Anticommuting sets for the transverse-field Ising model on a graph of six sites and ten bonds

Each site has a spin ½ with Pauli matrices X, Y, Z, and a string is a product of these. Enclose the lowest eigenvalue E₀ of
  (a) H = 3Z₁Z₂ + Z₁Z₃ + 3Z₁Z₄ + 3Z₂Z₅ + 3Z₂Z₆ + 2Z₃Z₄ + Z₃Z₅ + Z₃Z₆ + 3Z₄Z₅ + 3Z₄Z₆ − X₁ − X₂ − X₃ − X₄ − X₅ − X₆
  (b) H = Z₁Z₂ + 2Z₁Z₃ + 2Z₁Z₄ + Z₂Z₅ + Z₂Z₆ + 2Z₃Z₄ + 2Z₃Z₅ + 2Z₃Z₆ + 2Z₄Z₅ + 2Z₄Z₆ − 4X₁ − 2X₂ − 2X₃ − 2X₄ − 4X₅ − 4X₆

Bounds are rounded outwards (lower ones down, upper ones up). Percentages come from the rounded numbers as printed.

(a) Giving each term its own lowest eigenvalue, E₀ ≥ −29. These terms anticommute:
  Z₁Z₂ with X₁, X₂
  Z₁Z₃ with X₁, X₃
  Z₁Z₄ with X₁, X₄
  Z₂Z₅ with X₂, X₅
  Z₂Z₆ with X₂, X₆
  Z₃Z₄ with X₃, X₄
  Z₃Z₅ with X₃, X₅
  Z₃Z₆ with X₃, X₆
  Z₄Z₅ with X₄, X₅
  Z₄Z₆ with X₄, X₆
A sum Σ aP of mutually anticommuting strings squares to Σ a², so it is at least −√(Σ a²). Splitting the terms into such groups,
  −X₁ + 3Z₁Z₂ ≥ −√(1 + 9) = −√10
  −X₂ + 3Z₂Z₅ ≥ −√(1 + 9) = −√10
  −X₃ + 2Z₃Z₄ ≥ −√(1 + 4) = −√5
  −X₄ + 3Z₁Z₄ ≥ −√(1 + 9) = −√10
  −X₅ + 3Z₄Z₅ ≥ −√(1 + 9) = −√10
  −X₆ + 3Z₂Z₆ ≥ −√(1 + 9) = −√10
  Z₁Z₃ + Z₃Z₅ + Z₃Z₆ + 3Z₄Z₆ ≥ −6 (term by term)
and E₀ ≥ −6 − √5 − 5√10 ≥ −24.0475.

Putting a = ⟨P⟩ gives Σ⟨P⟩² ≤ 1 on any such set. These inequalities can be added with weights, even where the sets overlap. The weighted sets
  1 × {Z₁Z₂, X₁}
  2 × {Z₁Z₂, X₂}
  1 × {Z₁Z₃, X₁}
  2 × {Z₁Z₄, X₁}
  1 × {Z₁Z₄, X₄}
  2 × {Z₃Z₄, X₃}
  3 × {Z₂Z₅, X₅}
  1 × {Z₃Z₅, X₃}
  2 × {Z₄Z₅, X₄}
  1 × {Z₄Z₅, X₅}
  2 × {Z₂Z₆, X₂}
  1 × {Z₂Z₆, X₆}
  1 × {Z₃Z₆, X₃}
  3 × {Z₄Z₆, X₆}
add up to 3⟨Z₁Z₂⟩² + ⟨Z₁Z₃⟩² + 3⟨Z₁Z₄⟩² + 3⟨Z₂Z₅⟩² + 3⟨Z₂Z₆⟩² + 2⟨Z₃Z₄⟩² + ⟨Z₃Z₅⟩² + ⟨Z₃Z₆⟩² + 3⟨Z₄Z₅⟩² + 3⟨Z₄Z₆⟩² + 4⟨X₁⟩² + 4⟨X₂⟩² + 4⟨X₃⟩² + 3⟨X₄⟩² + 4⟨X₅⟩² + 4⟨X₆⟩² ≤ 23. By Cauchy–Schwarz, with each squared coupling divided by its coefficient in that sum,
  ⟨H⟩² ≤ 23·(9/3 + 1 + 9/3 + 9/3 + 9/3 + 4/2 + 1 + 1 + 9/3 + 9/3 + 1/4 + 1/4 + 1/4 + 1/3 + 1/4 + 1/4) = 6785/12,
so E₀ ≥ −23.7785.

For an upper bound, take these blocks side by side (unnormalized, with Z = 1 on ↑):
  |↓↑↓⟩ on sites 1, 2 and 6, with ⟨X₁⟩ = ⟨X₂⟩ = ⟨X₆⟩ = 0, ⟨Z₁⟩ = ⟨Z₆⟩ = ⟨Z₁Z₂⟩ = ⟨Z₂Z₆⟩ = −1, ⟨Z₂⟩ = 1
  2|↑↑↓⟩ + |↓↑↓⟩ on sites 3, 4 and 5, with ⟨X₃⟩ = 4/5, ⟨Z₃⟩ = ⟨Z₃Z₄⟩ = 3/5, ⟨X₄⟩ = ⟨X₅⟩ = 0, ⟨Z₄⟩ = 1, ⟨Z₅⟩ = ⟨Z₄Z₅⟩ = −1, ⟨Z₃Z₅⟩ = −3/5
A term's mean is the product of its parts' means in the blocks. This gives ⟨H⟩ = 3·(−1) + (−1)·(3/5) + 3·(−1) + 3·(−1) + 3·(−1) + 2·(3/5) − 3/5 + (3/5)·(−1) + 3·(−1) + 3·(−1) − 4/5 = −97/5 = −19.4.

Hence −23.7785 ≤ E₀ ≤ −19.4, a gap of 23% of the trial energy's depth below the spectrum's mean (at 0). Numerically (uncertified) E₀ ≈ −19.7654, so the lower bound has 92% of the slack. In the numerical ground state the sets have Σ⟨P⟩² ≈ 0.99, 0.98, 0.50, 0.98, 0.98, 0.99, 0.99, 0.99, 0.98, 0.98, 0.98, 0.99, 0.99, 0.98. Equality in the bound would need, among other things, ⟨Z₃Z₄⟩ ≈ −0.97, ⟨Z₁Z₃⟩ ≈ −0.97 and ⟨Z₃Z₅⟩ ≈ −0.97, where that state has 0.69, −0.69 and −0.69.

(b) Term by term, E₀ ≥ −35. Grouping the terms,
  −4X₁ + 2Z₁Z₃ ≥ −√(16 + 4) = −2√5
  −2X₂ + Z₁Z₂ ≥ −√(4 + 1) = −√5
  −2X₃ + 2Z₃Z₄ ≥ −√(4 + 4) = −2√2
  −2X₄ + 2Z₁Z₄ ≥ −√(4 + 4) = −2√2
  −4X₅ + 2Z₃Z₅ ≥ −√(16 + 4) = −2√5
  −4X₆ + 2Z₃Z₆ ≥ −√(16 + 4) = −2√5
  Z₂Z₅ + 2Z₄Z₅ + Z₂Z₆ + 2Z₄Z₆ ≥ −6 (term by term)
and E₀ ≥ −6 − 4√2 − 7√5 ≥ −27.3094.

The weighted sets
  1 × {Z₁Z₂, X₂}
  2 × {Z₁Z₃, X₁}
  2 × {Z₁Z₄, X₁}
  2 × {Z₃Z₄, X₃}
  1 × {Z₂Z₅, X₅}
  2 × {Z₃Z₅, X₅}
  2 × {Z₄Z₅, X₄}
  1 × {Z₄Z₅, X₅}
  1 × {Z₂Z₆, X₂}
  2 × {Z₃Z₆, X₆}
  2 × {Z₄Z₆, X₆}
add up to ⟨Z₁Z₂⟩² + 2⟨Z₁Z₃⟩² + 2⟨Z₁Z₄⟩² + ⟨Z₂Z₅⟩² + ⟨Z₂Z₆⟩² + 2⟨Z₃Z₄⟩² + 2⟨Z₃Z₅⟩² + 2⟨Z₃Z₆⟩² + 3⟨Z₄Z₅⟩² + 2⟨Z₄Z₆⟩² + 4⟨X₁⟩² + 2⟨X₂⟩² + 2⟨X₃⟩² + 2⟨X₄⟩² + 4⟨X₅⟩² + 4⟨X₆⟩² ≤ 18. By Cauchy–Schwarz,
  ⟨H⟩² ≤ 18·(1 + 4/2 + 4/2 + 1 + 1 + 4/2 + 4/2 + 4/2 + 4/3 + 4/2 + 16/4 + 4/2 + 4/2 + 4/2 + 16/4 + 16/4) = 618,
so E₀ ≥ −√618 ≥ −24.8597.

For an upper bound, take these blocks side by side:
  2|↑↑⟩ + 5|↑↓⟩ + |↓↑⟩ + 2|↓↓⟩ on sites 1 and 2, with ⟨X₁⟩ = ⟨Z₁⟩ = ⟨X₂⟩ = 12/17, ⟨Z₂⟩ = −12/17, ⟨Z₁Z₂⟩ = −9/17
  2|↑↑⟩ + |↑↓⟩ + 5|↓↑⟩ + 2|↓↓⟩ on sites 3 and 6, with ⟨X₃⟩ = ⟨X₆⟩ = ⟨Z₆⟩ = 12/17, ⟨Z₃⟩ = −12/17, ⟨Z₃Z₆⟩ = −9/17
  2|↑↑⟩ + |↑↓⟩ + 5|↓↑⟩ + 2|↓↓⟩ on sites 4 and 5, with ⟨X₄⟩ = ⟨X₅⟩ = ⟨Z₅⟩ = 12/17, ⟨Z₄⟩ = −12/17, ⟨Z₄Z₅⟩ = −9/17
This gives ⟨H⟩ = −9/17 + 2·(12/17)·(−12/17) + 2·(12/17)·(−12/17) + (−12/17)·(12/17) + (−12/17)·(12/17) + 2·(−12/17)·(−12/17) + 2·(−12/17)·(12/17) + 2·(−9/17) + 2·(−9/17) + 2·(−12/17)·(12/17) − 4·(12/17) − 2·(12/17) − 2·(12/17) − 2·(12/17) − 4·(12/17) − 4·(12/17) = −5589/289 ≤ −19.3391.

Hence −24.8597 ≤ E₀ ≤ −19.3391, a gap of 29% of the trial energy's depth below the spectrum's mean (at 0). Numerically E₀ ≈ −20.4107, so the lower bound has 81% of the slack. In the ground state the sets have Σ⟨P⟩² ≈ 0.86, 0.86, 0.86, 0.72, 0.83, 0.86, 0.83, 0.86, 0.86, 0.86, 0.86. Equality in the bound would need, among other things, ⟨Z₃Z₄⟩ ≈ −0.72, ⟨Z₁Z₃⟩ ≈ −0.72 and ⟨Z₁Z₄⟩ ≈ −0.72, where that state has 0.22, −0.40 and −0.40.